Blume–Emery–Griffiths model on the layered tetragonal lattice, with J₁, J₂, J₃, K₁ and D

The infinite layered tetragonal lattice consists of the integer points (x, y, z), with metric R² = 2x² + 2y² + 3z². Each site has a spin S = 0 or ±1, and H = Σ J SᵢSⱼ + Σ K Sᵢ²Sⱼ² + Σ D Sᵢ², counting each pair once, with couplings labelled by symmetry class.

class | R² | example | pairs per site
1 | 2 | (0,0,0) to (1,0,0) | 2
2 | 3 | (0,0,0) to (0,0,1) | 1
3 | 4 | (0,0,0) to (1,1,0) | 2

Bound the ground-state energy per site, E₀, for (J₁, J₂, J₃, K₁, D) = (4, 2, 3, 1, 1), (8, −5, 6, 2, 2), (3, 1, 1, 2, 1) and (3, −1, 2, 1, 3).

With spatial averages Q = ⟨S²⟩, C = ⟨SᵢSⱼ⟩ and X = ⟨Sᵢ²Sⱼ²⟩, the energy per site is E = 2J₁C₁ + J₂C₂ + 2J₃C₃ + 2K₁X₁ + DQ. An inequality that holds in every state of a small cluster can be averaged over all the cluster's symmetry images. That makes it a linear constraint on these moments in any configuration, periodic or not. Below, a, b, c, … are the values on a cluster's sites, in order, and brackets give the classes of their pairs. Each step adds a constraint that the last optimum violates, and minimizes E again. The steps were picked from a wider search, with the final certificate known.

For (4, 2, 3, 1, 1), E = Q + 8C₁ + 2C₂ + 6C₃ + 2X₁. Term by term, E ≥ −16 at the moments (Q, C₁, C₂, C₃, X₁) = (0, −1, −1, −1, 0).
On the pair a (0,0,0), b (1,0,0) [in class 1], ab + a²b² ≥ 0 in all 3² states, so L₁ = C₁ + X₁ ≥ 0. It was −1 at the last optimum; now linear programming gives E ≥ −14 at (0, −1, −1, −1, 1).
On (0,0,0), (0,0,1) [in class 2], a² + b² + 2ab ≥ 0 in all 3² states, so L₂ = Q + C₂ ≥ 0. It was −1; now E ≥ −13 at (1, −1, −1, −1, 1).
On the right triangle a (0,0,0), b (1,0,0), c (0,1,0) [ab, ac in class 1; bc in 3], b² + c² + ab + ac + 2bc ≥ 0 in all 3³ states, so L₃ = Q + C₁ + C₃ ≥ 0. It was −1; now E ≥ −7 at (1, −1, −1, 0, 1).
On the sites of L₃, 2a² + b² + c² + 2ab + 2ac + 2bc − a²b² − a²c² ≥ 0 in all 3³ states, so L₄ = 2Q + 2C₁ + C₃ − X₁ ≥ 0. It was −1, but (1, −1/2, −1, −1/2, 1/2) still reaches −7.
On the sites of L₁, −a² − b² + a²b² ≥ −1 in all 3² states, so L₅ = 1 − 2Q + X₁ ≥ 0. It was −1/2; now E ≥ −5 at (1, 0, −1, −1, 1).
The certificate is E + 5 = L₂ + 4L₃ + 2L₄ + 4L₅ + (1 + C₂), in which no term is negative. From above, a search of periodic cells suggests S = −1 where y + z ≡ 0 mod 2; otherwise S = +1 (2-site cell). Per cell SᵢSⱼ sums to 0 over 4, −2 over 2 and −4 over 4 pairs, which matches the optimum, so E₀ = −5.
Relative to the ordering energy (a uniformly random configuration’s energy minus this one’s), 14/9 + 5 = 59/9, the gap went 168%, 137%, 122%, 31%, 31%, 0, and dropping one constraint reopens it to 5.1% (L₂), 23% (L₃), 31% (L₄) or 31% (L₅). For general couplings the multipliers are 2J₁ − 4J₃ + 4K₁ + D on L₂, 4J₃ − 2J₁ on L₃, 2J₁ − 2J₃ on L₄, 2J₁ − 2J₃ + 2K₁ on L₅ and J₂ + 4J₃ − 2J₁ − 4K₁ − D on (1 + C₂). Varying J₃ alone, the proof holds for 11/4 ≤ J₃ ≤ 13/4.

For (8, −5, 6, 2, 2), E = 2Q + 16C₁ − 5C₂ + 12C₃ + 4X₁. With L₁ to L₅, E ≥ −35/3 at (2/3, −1/3, 1, −1/3, 1/3).
On the sites of L₂, the integer N = a−b has ⟨N⟩ = 0 and ⟨N²⟩ = 2Q − 2C₂, so N(N−1) ≥ 0 gives L₆ = Q − C₂ ≥ 0. It was −1/3; now E ≥ −11 at (1, 0, 1, −1, 1).
The certificate is E + 11 = 8L₃ + 4L₄ + 8L₅ + 2L₆ + 3(1 − C₂). Take S = −1 where y ≡ 0 mod 2; otherwise S = +1 (2-site cell). Per cell SᵢSⱼ sums to 0 over 4, 2 over 2 and −4 over 4 pairs, which matches the optimum, so E₀ = −11.
Relative to the ordering energy, 28/9 + 11 = 127/9, the gap went 4.7%, 0, and dropping one constraint reopens it to 18% (L₃), 28% (L₄), 28% (L₅) or 4.7% (L₆). As X₁ = 1 + L₅ + 2L₆ − 2(1 − C₂), and X₁ ≤ 1 always, any configuration within ε of E₀ has 1 − (2/3)ε ≤ X₁ ≤ 1.

For (3, 1, 1, 2, 1), E = Q + 6C₁ + C₂ + 2C₃ + 4X₁. With L₁ to L₆, E ≥ −4/3 at (2/3, −1/3, −2/3, −1/3, 1/3).
On the square a (0,0,0), b (1,0,0), c (0,1,0), d (1,1,0), add these lines, whose means follow the arrows:
  a² + b² + c² + d² → 4Q
  2(ab + ac + bd + cd) → 8C₁
  2(ad + bc) → 4C₃
Over 3⁴ states the least sum is 0, so L₇ = Q + 2C₁ + C₃ ≥ 0. It was −1/3; now E ≥ −1 at (1/2, 0, −1/2, −1/2, 0).
The certificate is E + 1 = 2L₁ + L₂ + L₅ + 2L₇ + X₁. Take S = −1 at (0,0,0); S = +1 at (0,0,1); otherwise S = 0, with periods (1,1,1), (1,−1,1), (−1,1,1) (4-site cell). Per cell SᵢSⱼ sums to 0 over 8, −2 over 4 and −4 over 8 pairs, which matches the optimum, so E₀ = −1.
Relative to the ordering energy, 22/9 + 1 = 31/9, the gap went 9.7%, 0, and dropping one constraint reopens it to 44% (L₁), 15% (L₂), 29% (L₅) or 9.7% (L₇). The simpler choice of S = −1 where x + y + z ≡ 0 mod 2; otherwise S = +1 (2-site cell) has moments (1, −1, −1, 1, 1), so the certificate's nonzero term is X₁ = 1, and it lies 1 above the lower bound.

For (3, −1, 2, 1, 3), E = 3Q + 6C₁ − C₂ + 4C₃ + 2X₁. With L₁ to L₇, E ≥ −1 at (1/2, 0, 1/2, −1/2, 0).
The certificate is E + 1 = 2L₃ + L₅ + L₆ + 2L₇ + X₁. Take S = −1 at (0,0,0); S = +1 at (1,1,0); otherwise S = 0, with periods (0,0,1), (2,0,0), (0,2,0) (4-site cell). Per cell SᵢSⱼ sums to 0 over 8, 2 over 4 and −4 over 8 pairs, which matches the optimum, so E₀ = −1.
Relative to the ordering energy, 26/9 + 1 = 35/9, dropping one constraint reopens the gap to 13% (L₃), 26% (L₅), 13% (L₆) or 8.6% (L₇). For general couplings the multipliers are 4J₃ − 2J₁ on L₃, (2J₃ − J₂ − D)/2 on L₅, −J₂ on L₆, 2J₁ − 2J₃ on L₇ and (J₂ − 2J₃ + 4K₁ + D)/2 on X₁. Varying J₃ alone, the proof holds for 3/2 ≤ J₃ ≤ 3. Above 3 the structure is beaten by S = −1 where y ≡ 0 mod 2; otherwise S = +1 (2-site cell), with moments (1, 0, 1, −1, 1).

The searches whose results were kept took 0.4 s.